Six spin-½ bosons on Haldane's sphere at 2l = 4 with softened Coulomb repulsion, total spin 1

N = 6 spin-½ bosons share the 5 orbitals of one Landau level on a sphere, a finite shell with l = 2. That is the value 2l = N − 2 of the Moore–Read ν = 1 state. With n_m the number of pairs of angular momentum 2l − m (spin triplets for even m, singlets otherwise), and Haldane's pseudopotentials V_m as coefficients,
H = 0.4118 n₀ + 0.3616 n₁ + 0.332 n₂ + 0.3153 n₃ + 0.3077 n₄.
These are the rounded values for 1/√(r² + 4) (in units of e²/εℓ) in the n = 0 Landau level, with r the chord in magnetic lengths ℓ and radius √2. There is no neutralizing background. Bound the lowest energy E with total spin S = 1.

After allowing for any numerical error, bounds are rounded outwards (lower ones down, upper ones up), and the certificate's constant down. Gaps come from the printed numbers.

The 5 numbers n_m ≥ 0 sum to 15, of which S(S + 1)/2 + 3N(N − 2)/8 = 10 are triplets. Spread evenly over the pair states they give 5.5212, the mean energy of all 420 states with S = S_z = 1. The best S = 1 vector in 100 occupation states (10 ms) gives E ≤ 5.2845. Gaps to the upper bound are given as shares of the 0.2367 gained below that mean.

Minimizing ⟨H⟩ over mean n_m, under conditions that every state obeys, bounds E from below. The rank-k density multipole has the square G_k = 6 + 2 Σ R_k(m) n_m ≥ 0, where the 6j symbol in R_k(m) = 5(−1)^m{2 2 4−m; 2 2 k} makes it a polynomial in x = (4 − m)(5 − m)/12 − 1: R₁ = x, R₂ = (12 x² + x − 4)/7. The spin density gives G′_k = 18 + 2 (Σ_triplet − 3 Σ_singlet) R_k n_m ≥ 0.
With G₁ alone, the minimum 5.2648 has n₀ = 12/7, n₁ = 5 and n₂ = 58/7, where R₁ ≈ 0.667, 0, −0.500 and G₁ = 0.
With G₁ and G₂ alone, the minimum 5.2727 has n₀ = 72/35, n₁ = 5, n₂ = 50/7 and n₄ = 0.8, where R₂ ≈ 0.286, −0.571, −0.214, 1.000 and G₁ = G₂ = 0.
Each row gives the bound, and the multipole that its minimum violates most (relative to its constant term), both from unrounded n_m.
conditions | E ≥ | gap | worst multipole | time
G_k, k ≤ 1 | 5.2648 | 8.3% | G₂ = −2.3 | <1 ms
G_k, k ≤ 2 | 5.2727 | 5.0% | all ≥ 0 | <1 ms
all G_k, G′_k | 5.2727 | 5.0% | all ≥ 0 | <1 ms
Onsager's choice, subtracting the potential's own multipole expansion, gives 5.2699 (gap 6.2%).

A rounded certificate for the full linear program subtracts
0.03272 G₁ + 0.00346 G₂ + 0.00064 (triplets − 10)
from H, leaving the constant −0.210680 and pair energies ≥ 0.365554. So E ≥ 15·0.365554 − 0.210680 ≥ 5.2726. The best trial state's excess of 0.0119 over that sits, by unrounded values, in G₂ (92%) and n₃ (7%), with the other 1% in smaller terms. The unrounded certificate, which isn't printed, proves the stronger 5.2727.

In all, 5.2727 ≤ E ≤ 5.2845, with the lower bound from the unrounded certificate.

The mean n_m at each optimum, and the structure factor from all the unrounded n_m (uncertified):
m | x | spread evenly | linear program | best trial
0 | 0.67 | 6.00 | 2.06 | 2.82
1 | 0 | 3.50 | 5.00 | 4.00
2 | −0.50 | 3.33 | 7.14 | 6.27
3 | −0.83 | 1.50 | 0 | 1.00
4 | −1.00 | 0.67 | 0.80 | 0.91
G_k/6 for k = 1, …, 4, linear program: 0, 0, 1.55, 1.83.
Best trial: 0.00, 0.53, 1.48, 1.59.

The same conditions, spin by spin:
S | E ≥ | E ≤
0 | 5.2720 | 5.3012
1 | 5.2727 | 5.2845
2 | 5.2739 | 5.2985
3 | 5.2877 | 5.2879
The ground state must have S = 0, 1 or 2. A Zeeman term −B S_z forces S = 3 when B > 0.0140, and can't when 0 ≤ B < 0.0016.